Three electrons in a box with a barrier, in one dimension

Three electrons (ħ = m = 1) move in the continuum between hard walls at x = ±6, in the potential v(x) = 0.5χ[−0.25, 0.25], where χ is 1 on its interval and 0 elsewhere. They have the softened Coulomb repulsion w(r) = 2/√(r² + 0.0625). E is the lowest doublet, and E′ the lowest quartet.

Bounds, including those on w, one-electron levels and Onsager's cost, are rounded outwards (lower ones down, upper ones up). Gaps come from the printed numbers.

The lowest one-electron levels are:
orbital | free wavenumber | energy to first order in v | certified at least
1 | (1/12)π | 0.034 + 0.042 | 0.066
2 | (1/6)π | 0.137 + 0.0002 | 0.137
3 | (1/4)π | 0.308 + 0.041 | 0.348
4 | (1/3)π | 0.548 + 0.001 | 0.549
5 | (5/12)π | 0.857 + 0.040 | 0.897
Dropping w gives E ≥ 2 × 0.066 + 0.137 = 0.269, and w ≥ w(12) ≥ 0.166 for each of three pairs raises that to 0.767.

Onsager: w is positive definite, so the three electrons with countercharges 0.3, 0.4 and 0.3 at −4, 0 and 4 have energy ≥ 0, self-terms included. In place of their repulsion, v gains 0.3w(|x + 4|) + 0.4w(|x|) + 0.3w(|x − 4|), at a cost of ½(3 + 0.3² + 0.4² + 0.3²)w(0) + 0.24w(4) + 0.09w(8) ≤ 13.503. The new levels give E ≥ 2 × 1.148 + 1.173 − 13.503 = −10.034, worse than dropping w.

A preliminary trial state gives E ≤ 2.08. Bazley's inequality w ≥ P[P(w + c)⁻¹P]⁻¹P − c holds for any projection P and shift c > 0. If P keeps the orbital products with energy under the cutoff 2.08 + 3c, all others stay at or above 2.08, and a finite matrix gives the bound. Projected singly, the pairs in the orbitals (1,1,2), even or odd under exchange, would trade means for harmonic means:
pair | number | ⟨w⟩ | 1/⟨1/(w + 0.3)⟩ − 0.3
(1,1) even | 1 | 1.509 | 0.804
(1,2) odd | 1.5 | 1.351 − 0.874 ≈ 0.477 | 0.422
(1,2) even | 0.5 | 1.351 + 0.874 ≈ 2.225 | 1.302
First order is about 0.269 + 1.509 + 1.5 × 0.477 + 0.5 × 2.225 ≈ 3.606. The cutoff 2.98 keeps 103 doublets and gives 2.077. The best trial state's main configurations in the first eight orbitals have these uncertified weights.
orbitals | energy | in that matrix's lowest state | in the best trial state
(1,1,2) | 2 × 0.066 + 0.137 = 0.269 | 0.3048 | 0.3029
(2,3,3) | 0.137 + 2 × 0.348 = 0.833 | 0.1697 | 0.1696
(1,2,3) | 0.066 + 0.137 + 0.348 = 0.551 | 0.1430 | 0.1427
(1,1,4) | 2 × 0.066 + 0.549 = 0.681 | 0.1195 | 0.1186
(1,3,4) | 0.066 + 0.348 + 0.549 = 0.963 | 0.0874 | 0.0874
(1,2,5) | 0.066 + 0.137 + 0.897 = 1.100 | 0.0557 | 0.0565
(3,3,4) | 2 × 0.348 + 0.549 = 1.245 | 0.0536 | 0.0548
all others | – | 0.0663 | 0.0675

Rayleigh–Ritz gives upper bounds, and gaps are relative to w's effect, 1.81.
c | cutoff | states | lower | upper | gap | time
0.3 | 2.98 | 103 | 2.0771 | 2.0787 | 0.088% | 80 ms
1 | 5.08 | 249 | 2.07768 | 2.07824 | 0.031% | 0.10 s
3 | 11.08 | 880 | 2.07792 | 2.07809 | 0.0094% | 0.66 s
So 2.07792 ≤ E ≤ 2.07809. The trial state has ⟨Σw⟩ ≈ 1.39 and largest natural occupations 1.245, 0.987, 0.698, 0.050.

The same method encloses the other state.
state | bound without w | main orbitals and weight | lower | upper | minus E
lowest quartet | 0.551 | (1,2,3), 74% | 2.081819 | 2.081863 | [0.003729, 0.003943]

Other repulsions give:
w | E | E′ − E
0.2/√(r² + 0.0625) | [0.56583, 0.56666] | [0.16082, 0.16169]
0.5/√(r² + 0.0625) | [0.9033, 0.9062] | [0.07020, 0.07318]
1/√(r² + 0.0625) | [1.3420, 1.3434] | [0.02191, 0.02342]
3/√(r² + 0.0625) | [2.74884, 2.74892] | [0.00081, 0.00101]